Spin-polarized electrons in the n = 3 Landau level at ν = 2/3 with Coulomb repulsion: bounds in the thermodynamic limit

Spin-polarized electrons are restricted to the n = 3 Landau level of the infinite plane, at filling ν = 2/3. In units of the magnetic length ℓ and e²/ℓ, the potential's Fourier transform is 2πf(q)/q with f = 1, the level's form factor is F(q) exp(−q²/4) with F = 1 − (3/2) q² + (3/8) q⁴ − (1/48) q⁶, and a uniform background cancels the q = 0 term. Bound e, the least energy per particle of a translation-invariant state.

Bounds are rounded outwards (lower ones down, upper ones up). Gaps come from the printed numbers.

A full level has the exchange energy −X, with X = ½∫ f F² exp(−q²/2) dq ≈ 0.35984 (rounded up), and uniform Hartree–Fock has e₀ = −νX ≈ −0.2399. Fourier components b_G of the local filling add Σ b_G² U(G)/(2ν), where U is the direct minus the exchange potential. These periodic states (the crystals are triangular), averaged over translations, bound e from above. Each shows its first shells with |b_G| > 0.002, with U at the unrounded G, and r collects the other shells and the rounding.
Stripes of wave number 0.9, G ≈ 0.90, 1.80, 3.60: e₀ + (3/4)·[2·0.276²·(−0.439) + 2·0.138²·(−0.341) + 2·0.069²·(−0.293) + r] ≤ −0.303, with r ≈ −0.0027.
Hole crystal, G ≈ 1.56, 2.69, 3.11: e₀ + (3/4)·[6·0.182²·(−0.313) + 6·0.055²·(−0.310) + 6·0.029²·(−0.304) + r] ≤ −0.291, with r ≈ −2×10⁻⁵.
Two-hole bubbles, G ≈ 1.10, 1.90, 2.20: e₀ + (3/4)·[6·0.172²·(−0.382) + 6·0.013²·(−0.349) + 6·0.021²·(−0.347) + r] ≤ −0.300, with r ≈ −0.012.
Three-hole bubbles, G ≈ 0.90, 1.56, 1.80: e₀ + (3/4)·[6·0.170²·(−0.439) + 6·0.006²·(−0.313) + 6·0.027²·(−0.340) + r] ≤ −0.3082, with r ≈ −0.0135.

The pair projector on relative angular momentum m has the Fourier transform 4π L_m(q²) exp(−q²/2), with Laguerre's L_m. A positive-definite interaction costs at least its Hartree energy less its self-energy, which for that projector is ν − (−1)^m per particle. Pairs with even m don't occur, so their energies can be changed freely, and the others can be lowered. So add any pair energies w_m with w_m ≤ 0 for odd m and P(q) = f F² + 2q Σ w_m L_m(q²) ≥ 0 for q ≥ 0. As hole pairs can't be negative, the number of pairs per particle at each odd m is also at least 2(2ν − 1)/ν = 1. Then e ≥ −X − (1/3) Σ_even w_m + (2/3) Σ_odd w_m.
With w₀, …, w₈ = −0.047, 0, −0.0297, 0, −0.0225, −0.0067, −0.0414, −0.0064, 0, Σ w_m L_m(x) = −0.1537 + 0.4761 x − 0.9871 x²/2! + 1.209 x³/3! − 0.901 x⁴/4! + 0.3895 x⁵/5! − 0.0862 x⁶/6! + 0.0064 x⁷/7!, at x = q². An exact root count shows P ≥ 0, with local minima of 0.00011 at q ≈ 0.92, 0.00075 at q ≈ 2.23, 0.013 at q ≈ 3.31 and 1.7 at q ≈ 4.53. So e ≥ −0.35984 + (−1/3)·(−0.1406) + (2/3)·(−0.0131) ≥ −0.3218.

The table gives the best such bound, with w_m to six places, as more m are used, so its rows are separate certificates that can beat the more coarsely rounded working above. It also describes the dual optimum (uncertified): the rings where P = 0, which carry all its structure factor, and its pairs per particle in each channel, which would be 4/3 without correlations.
m ≤ | e ≥ | gap | first rings, q | pairs, m = 1, 3, … | time
0 | −0.3599 | 76% | – | – | 30 ms
2 | −0.3599 | 76% | – | – | 0.2 s
4 | −0.3599 | 76% | – | – | 80 ms
6 | −0.3599 | 76% | – | – | 90 ms
8 | −0.3217 | 20% | 0.92, 2.23, 3.31 | 1.46, 1.09, 1.00, 1.00 | 0.2 s
12 | −0.3208 | 18% | 0.92, 2.31, 3.26 | 1.50, 1.00, 1.00, 1.00 | 0.3 s
20 | −0.3207 | 18% | 0.92, 2.30, 3.22 | 1.50, 1.00, 1.00, 1.00 | 0.6 s
32 | −0.3207 | 18% | 0.92, 2.30, 3.20 | 1.50, 1.00, 1.00, 1.00 | 1 s
So −0.3207 ≤ e ≤ −0.3082, with the lower bound from the row m ≤ 20, whose own certificate isn't printed. Gaps are shares of e₀ − (−0.3082) = 0.0683, and include the trial state's error.

Other fillings, with m ≤ 20:
ν | e ≥ | e ≤ | best state tried
1/6 | −0.2389 | −0.2165 | two-electron bubbles
1/4 | −0.2624 | −0.2405 | two-electron bubbles
1/3 | −0.2816 | −0.2566 | three-electron bubbles
2/5 | −0.2928 | −0.2624 | three-electron bubbles
1/2 | −0.3075 | −0.2795 | stripes of wave number 0.85